Eleven impenetrable particles of unequal masses

Point particles of masses 1, 6, 6, 6, 6, 1, 6, 6, 6, 6 and 6 keep that order in a hard box of length 1. H = −Σ(1/mᵢ)∂ᵢ², and ψ vanishes at every contact, so this is a billiard in an 11-simplex. Bound its ground energy E, in units of π².

Bounds are rounded outwards (lower ones down, upper ones up). Percentages come from the printed bounds.

Equal masses m are free fermions with E = 506/m, and adding mass lowers E, so 253/3 ≤ E ≤ 506.

Let s₀, …, s₁₁ be the gaps. Their product φ is positive, and its local energy Hφ/φ, whose minimum is a lower bound (Barta), is 2/(s₀s₁) + 1/(3s₁s₂) + 1/(3s₂s₃) + 1/(3s₃s₄) + 1/(3s₄s₅) + 2/(s₅s₆) + 1/(3s₆s₇) + 1/(3s₇s₈) + 1/(3s₈s₉) + 1/(3s₉s₁₀) + 1/(3s₁₀s₁₁). Apply AM–GM with the weights (8, 2, 3, 3, 2, 7, 2, 3, 3, 3, 4)/40. The resulting monomial is least at s = (8, 10, 5, 6, 5, 9, 9, 5, 6, 6, 7, 4)/80, so π²E ≥ 8×40³/(4⁴·5¹⁵·6¹⁸·7¹⁴·8¹⁶·9¹⁸·10¹⁰·12⁶·18¹⁵·24⁴)^(1/40), or E ≥ 86.18.

Dropping the kinetic energy of every (k + 1)-th particle turns it into a wall that may stand anywhere. A block between walls costs e/length², and by Hölder the blocks together cost at least (Σ∛e)³. Unequal blocks are triangles and tetrahedra, certified by finite elements. Their e and all cube roots are rounded down.

k | frozen particles | blocks' masses and e | cost
1 | 1, 3, 5, 7, 9, 11 | (6) 1/6; (6) 1/6; (1) 1; (6) 1/6; (6) 1/6 | (0.550 + 0.550 + 1 + 0.550 + 0.550)³ ≥ 32.76
1 | 2, 4, 6, 8, 10 | (1) 1; (6) 1/6; (6) 1/6; (6) 1/6; (6) 1/6; (6) 1/6 | (1 + 0.550 + 0.550 + 0.550 + 0.550 + 0.550)³ ≥ 52.73
2 | 1, 4, 7, 10 | (6, 6) 5/6; (6, 1) 2.475; (6, 6) 5/6; (6) 1/6 | (0.941 + 1.352 + 0.941 + 0.550)³ ≥ 54.18
2 | 2, 5, 8, 11 | (1) 1; (6, 6) 5/6; (1, 6) 2.475; (6, 6) 5/6 | (1 + 0.941 + 1.352 + 0.941)³ ≥ 75.90
2 | 3, 6, 9 | (1, 6) 2.475; (6, 6) 5/6; (6, 6) 5/6; (6, 6) 5/6 | (1.352 + 0.941 + 0.941 + 0.941)³ ≥ 72.77
3 | 1, 5, 9 | (6, 6, 6) 7/3; (1, 6, 6) 5.220; (6, 6) 5/6 | (1.326 + 1.734 + 0.941)³ ≥ 64.04
3 | 2, 6, 10 | (1) 1; (6, 6, 6) 7/3; (6, 6, 6) 7/3; (6) 1/6 | (1 + 1.326 + 1.326 + 0.550)³ ≥ 74.19
3 | 3, 7, 11 | (1, 6) 2.475; (6, 6, 1) 5.220; (6, 6, 6) 7/3 | (1.352 + 1.734 + 1.326)³ ≥ 85.88
3 | 4, 8 | (1, 6, 6) 5.220; (6, 1, 6) 4.941; (6, 6, 6) 7/3 | (1.734 + 1.703 + 1.326)³ ≥ 108.0

Each particle moves in k of its k + 1 rows, so E ≥ 32.76 + 52.73 ≥ 85.49, E ≥ (54.18 + 75.90 + 72.77)/2 ≥ 101.4 and E ≥ (64.04 + 74.19 + 85.88 + 108.0)/3 ≥ 110.7. From above, try Πsᵃ, with a power a for each gap.

gap | adjacent Σ1/m | a | Σ(1/m)/(2a − 1) | mean s
s₀ | 1 | 7/4 | 2/5 | 4.5/47 = 0.096
s₁ | 1 + 1/6 = 7/6 | 2 | 7/18 | 5/47 = 0.106
s₂ | 1/6 + 1/6 = 1/3 | 5/4 | 2/9 | 3.5/47 = 0.074
s₃ | 1/6 + 1/6 = 1/3 | 5/4 | 2/9 | 3.5/47 = 0.074
s₄ | 1/6 + 1/6 = 1/3 | 5/4 | 2/9 | 3.5/47 = 0.074
s₅ | 1/6 + 1 = 7/6 | 2 | 7/18 | 5/47 = 0.106
s₆ | 1 + 1/6 = 7/6 | 2 | 7/18 | 5/47 = 0.106
s₇ | 1/6 + 1/6 = 1/3 | 5/4 | 2/9 | 3.5/47 = 0.074
s₈ | 1/6 + 1/6 = 1/3 | 5/4 | 2/9 | 3.5/47 = 0.074
s₉ | 1/6 + 1/6 = 1/3 | 5/4 | 2/9 | 3.5/47 = 0.074
s₁₀ | 1/6 + 1/6 = 1/3 | 5/4 | 2/9 | 3.5/47 = 0.074
s₁₁ | 1/6 | 1 | 1/6 | 3/47 = 0.064

With Σ(2a + 1) = 47 and the fourth column's sum, Dirichlet's integral gives π²E ≤ 46×45×(148/45)/4. A polynomial factor improves on it:

degree | terms | E ≤ | excess over 110.7 | time
0 | 1 | 172.5 | 56% | 10 ms
1 | 12 | 170.8 | 54% | 10 ms
2 | 78 | 155.1 | 40% | 20 ms
3 | 364 | 151.4 | 37% | 0.4 s

So 110.7 ≤ E ≤ 151.4, where the lower bound is that of k = 3. The last trial state has the mean gaps (0.102, 0.110, 0.073, 0.073, 0.073, 0.110, 0.110, 0.073, 0.073, 0.072, 0.072, 0.059).